Is Seidl's plan optimal for four particles with a Lorentzian repulsion?

On a continuous line, the unit cells from x = 0 to 8 have constant densities ρ = A 0.25, B 0.4, C 0.6, D 0.75, E 0.75, F 0.6, G 0.4, H 0.25. Pairs at distance d repel with w = 9/(d² + 9). V is the least mean repulsion of any plan, a joint distribution of the 4 positions with density ρ.

Bounds on V are rounded outwards (lower ones down, upper ones up), and percentages come from the printed numbers. Numbers after “at least” are rounded down, and those after “within” up, as is the constant κ.

With ∫xρ = 16 and ∫x²ρ ≈ 78.53, the mean d² of a pair is at most (2/3)(78.53 − 256/4) ≈ 9.69, which would need a fixed centre of mass. As w is falling and convex in d², V ≥ 2.889.

The running totals of ρ are 0.25, 0.65, 1.25, 2, 2.75, 3.35, 3.75, 4. Seidl's plan puts particles where they reach t, t + 1, t + 2 and t + 3, for t uniform in (0, 1), moving linearly through
t | positions | repulsion, at the unrounded positions
0 | 0, 2.58, 4, 5.42 | 3.333
0.25 | 1, 3, 4.33, 5.83 | 3.582
0.35 | 1.25, 3.13, 4.47, 6 | 3.618
0.65 | 2, 3.53, 4.87, 6.75 | 3.618
0.75 | 2.17, 3.67, 5, 7 | 3.582
1 | 2.58, 4, 5.42, 8 | 3.333
Integrating over t gives V ≤ 3.53183. The plan would be optimal if w were convex in d, but w is concave below d ≈ 1.73. The tangent at d = 3 stays under w down to 0, and using it on that stretch makes w convex and gives V ≥ 3.40246. The two differ because neighbours come within 1.34.

A plan on cell centres becomes a continuous one, with the same distances, when all particles slide together across their cells. This one gives V ≤ 3.557:
probability | cells | d | repulsion, rounded
0.1 | ADEF | 3, 4, 5, 1, 2, 1 | 0.500 + 0.360 + 0.265 + 0.900 + 0.692 + 0.900 = 3.617
0.15 | ADEG | 3, 4, 6, 1, 3, 2 | 0.500 + 0.360 + 0.200 + 0.900 + 0.500 + 0.692 = 3.152
0.25 | BDEG | 2, 3, 5, 1, 3, 2 | 0.692 + 0.500 + 0.265 + 0.900 + 0.500 + 0.692 = 3.549
0.15 | BDEH | 2, 3, 6, 1, 4, 3 | 0.692 + 0.500 + 0.200 + 0.900 + 0.360 + 0.500 = 3.152
0.25 | CCFF | 0, 3, 3, 3, 3, 0 | 1.000 + 0.500 + 0.500 + 0.500 + 0.500 + 1.000 = 4.000
0.1 | CDEH | 1, 2, 5, 1, 4, 3 | 0.900 + 0.692 + 0.265 + 0.900 + 0.360 + 0.500 = 3.617

For a lower bound, take any plan and round each coordinate up or down at random, independently and without bias, to a mesh of spacing h. That adds a variance of h²/6 on average, so if w″ ≤ κ the repulsion rises by at most κh²/6 for each pair, or κh² in all. Here w″ peaks at d² = 9, and κ = 0.0556 suffices. Whatever the plan, each cell's weight goes equally to its ends, giving node occupations m. So for any potential u on the nodes, the rounded plan costs at least the mesh bound, Σmu + min(repulsion − Σu), minimized over all their configurations. For h = 1, with an optimal u rounded:
x = 0, 1, 2, 3, 4, 5, 6, 7, 8: m = 0.125, 0.325, 0.5, 0.675, 0.75, 0.675, 0.5, 0.325, 0.125; u = 0.018, 0.401, 0.844, 1.213, 1.321, 1.195, 0.808, 0.365, 0
Rounded down, Σmu is 3.6933 and the minimum is −0.208, with particles at 1, 4, 4 and 7.

Finer meshes, with upper bounds from sliding plans across cells of side h (the best of which stands for V in gap/V), give
h | nodes | mesh bound | κh², rounded up | V ≥ | V ≤ | gap/V | time
1 | 9 | 3.485 | 0.056 | 3.429 | 3.557 | 3.6% | 0.01 s
1/2 | 17 | 3.509 | 0.014 | 3.495 | 3.529 | 0.97% | 0.02 s
1/4 | 33 | 3.5159 | 0.0035 | 3.5124 | 3.5206 | 0.23% | 0.09 s
1/8 | 65 | 3.51724 | 0.00087 | 3.51637 | 3.51829 | 0.055% | 0.6 s
1/16 | 129 | 3.51759 | 0.00022 | 3.51737 | 3.51788 | 0.014% | 9 s

In the finest mesh plan, particles can coincide, and the centre of mass has variance 0.16, against 0.31 in Seidl's. A particle's mean distance to its nearest neighbour, by its cell, is (uncertified)
cell | A | B | C | D | E | F | G | H
Seidl's plan | 2.29 | 1.77 | 1.43 | 1.35 | 1.35 | 1.43 | 1.77 | 2.29
mesh plan | 2.58 | 2.08 | 0.80 | 1.08 | 1.08 | 0.80 | 2.08 | 2.58

The best of these bounds are 3.51737 ≤ V ≤ 3.51788, so Seidl's plan is too high by at least 0.39%. Changing the range in w = s/(d² + s), and taking the better of the mesh h = 1/8 and the bounds from Seidl's plan:
s | V ≥ | V ≤ | Seidl's plan | which is
1 | 1.0776 | 1.0777 | 1.0777 | optimal, as the tangent at d = 1 leaves w unchanged at all its distances
4 | 2.5288 | 2.5306 | 2.5306 | within 0.072%, but not proved optimal
25 | 4.59650 | 4.59768 | 4.63813 | too high by at least 0.87%
81 | 5.41343 | 5.41402 | 5.44770 | too high by at least 0.62%